The order of the levels of a one-electron model of F⁺

In the continuum in three dimensions, H = −½∇² + V(r) in atomic units, with V(r) = −(2 + 7/(1 + 1.9(e^(1.4r) − 1)))/r. The parameters are round model values. A level's label starts with its number of radial nodes plus ℓ + 1. In what order do the bound levels come, as 8 spin-½ particles fill them, and how short a proof does each step have?

Bounds are rounded outwards (lower ones down, upper ones up), and each staircase's heights away from the curve that it bounds, sometimes with an extra margin. Gaps between levels come from the printed numbers.

At a fixed energy ε, w = √r times the radial function obeys w″ = Qw in the variable ln r, with Q = (ℓ + ½)² + 2r²(V − ε). By Sturm's theorem its zeros count the sector's levels below ε, and raising Q can only remove zeros. So a staircase above Q can prove that one level is below ε, and a staircase below Q that the next is above. The table lists consecutive levels from a validated integration, with the running number of states. It then gives the gap to the next level, between the middles of their intervals and relative to the lower one's binding energy, a separating ε, and the fewest steps found for the two staircases, with at most 60 each and round radii.

level | E between | states | gap | ε | steps
1s | −26.34 and −26.33 | 2 | 91% | −10 | 5 + 4
2s | −2.384 and −2.383 | 4 | 28% | −2 | 36 + 15
2p | −1.715 and −1.714 | 10 | 71% | −0.9 | 6 + 8
3s | −0.4993 and −0.4992 | 12 | 24% | −0.42 | 26 + 21
3p | −0.3795 and −0.3794 | 18 | 37% | −0.28 | 9 + 4
3d | −0.2405 and −0.2404 | 28 | 9.3% | −0.234 | 36 + 55
4s | −0.2182 and −0.2181 | 30 | 17% | −0.2 | 46 + 24
4p | −0.1810 and −0.1809 | 36 | 26% | −0.15 | 16 + 11
4d | −0.1338 and −0.1337 | 46 | – | – | –
In this model the 8 particles leave two places free in 2p.

Three of these pairs of staircases are written out below. On a step of height ±k², let a be k times its length in ln r. Then y = w′/w becomes k(y + k tanh a)/(k + y tanh a) for +k², and k(y − k tan a)/(k + y tan a) for −k². A finite first step starts w at y = k, and the last step adds a zero if it's entered with y < −k. A wall is an infinitely high step, which starts w at zero or ends the count. Each row gives the radius where a step ends, its height (proved in interval arithmetic), a, the new y and the zeros so far. The proof itself uses unrounded a and y.

For 2p < −0.9, Q = 2.25 − 4r + 1.8r² − 140r/(19e^(1.4r) − 9), and a staircase above Q must give at least one zero:
r | height | a | y | zeros
0.22 | 2.26 | – | 1.503 | 0
0.43 | −0.37 | 0.4076 | 0.6001 | 0
1.35 | −1.48 | 1.392 | −1.643 | 0
2 | 0.53 | 0.2861 | −3.881 | 0
3.6 | 11.01 | 1.950 | 5.634 | 1
∞ | wall | – | – | 1

For 3s > −0.9, Q = 0.25 − 4r + 1.8r² − 140r/(19e^(1.4r) − 9), and a staircase below Q must give at most two zeros:
r | height | a | y | zeros
0.0095 | 0.08 | – | 0.2828 | 0
0.0275 | −0.22 | 0.4985 | 0.02070 | 0
0.053 | −0.61 | 0.5124 | −0.4125 | 0
0.098 | −1.2 | 0.6733 | −1.839 | 0
0.37 | −3.25 | 2.395 | −0.08792 | 1
1.9 | −4.08 | 3.305 | −0.4235 | 2
2.9 | −1.87 | 0.5782 | −1.649 | 2
∞ | 3.41 | – | k ≈ 1.847 | 2

For 3p < −0.28, Q = 2.25 − 4r + 0.56r² − 140r/(19e^(1.4r) − 9), and a staircase above Q must give at least two zeros:
r | height | a | y | zeros
0.15 | 2.26 | – | 1.503 | 0
0.275 | 0.21 | 0.2778 | 0.8618 | 0
0.42 | −0.84 | 0.3881 | 0.3518 | 0
0.63 | −1.66 | 0.5224 | −0.3370 | 0
2.05 | −2.43 | 1.839 | 2.984 | 1
4.5 | −4.47 | 1.662 | −1.810 | 1
6.2 | −1.03 | 0.3252 | −5.396 | 1
10 | 18.26 | 2.043 | 5.720 | 2
∞ | wall | – | – | 2

For 3d > −0.28, Q = 6.25 − 4r + 0.56r² − 140r/(19e^(1.4r) − 9), and a staircase below Q must give no zeros:
r | height | a | y | zeros
1.05 | 0.67 | – | 0.8185 | 0
1.85 | −0.3 | 0.3102 | 0.4347 | 0
6.6 | −1.1 | 1.334 | −1.439 | 0
∞ | 4.23 | – | k ≈ 2.057 | 0

For 4p < −0.15, Q = 2.25 − 4r + 0.3r² − 140r/(19e^(1.4r) − 9), and a staircase above Q must give at least three zeros:
r | height | a | y | zeros
0.115 | 2.3 | – | 1.517 | 0
0.205 | 0.6 | 0.4478 | 1.011 | 0
0.285 | −0.3 | 0.1805 | 0.6814 | 0
0.38 | −0.9 | 0.2729 | 0.3462 | 0
0.49 | −1.5 | 0.3114 | −0.04394 | 0
0.65 | −2 | 0.3996 | −0.6497 | 0
1.6 | −2.6 | 1.452 | 5.948 | 1
2.3 | −4.7 | 0.7868 | 1.006 | 1
2.85 | −6 | 0.5252 | −0.3338 | 1
5.3 | −7.1 | 1.653 | 12.69 | 2
8 | −10.5 | 1.334 | −0.04314 | 2
9.6 | −8.5 | 0.5316 | −1.773 | 2
11 | −5.4 | 0.3163 | −3.377 | 2
13.5 | 3 | 0.3547 | −8.293 | 2
19.5 | 38.4 | 2.279 | 7.165 | 3
∞ | wall | – | – | 3

For 4d > −0.15, Q = 6.25 − 4r + 0.3r² − 140r/(19e^(1.4r) − 9), and a staircase below Q must give at most one zero:
r | height | a | y | zeros
0.81 | 0.94 | – | 0.9695 | 0
1.3 | −0.13 | 0.1706 | 0.6202 | 0
1.8 | −1.09 | 0.3398 | 0.2076 | 0
2.25 | −1.96 | 0.3124 | −0.2334 | 0
2.8 | −3.02 | 0.3800 | −0.9802 | 0
3.6 | −4.44 | 0.5296 | −3.042 | 0
9.1 | −7.09 | 2.469 | −0.4828 | 1
10.5 | −5.31 | 0.3298 | −1.370 | 1
12.5 | −2.68 | 0.2854 | −2.452 | 1
15 | 3.12 | 0.3220 | −3.350 | 1
∞ | 13.74 | – | k ≈ 3.707 | 1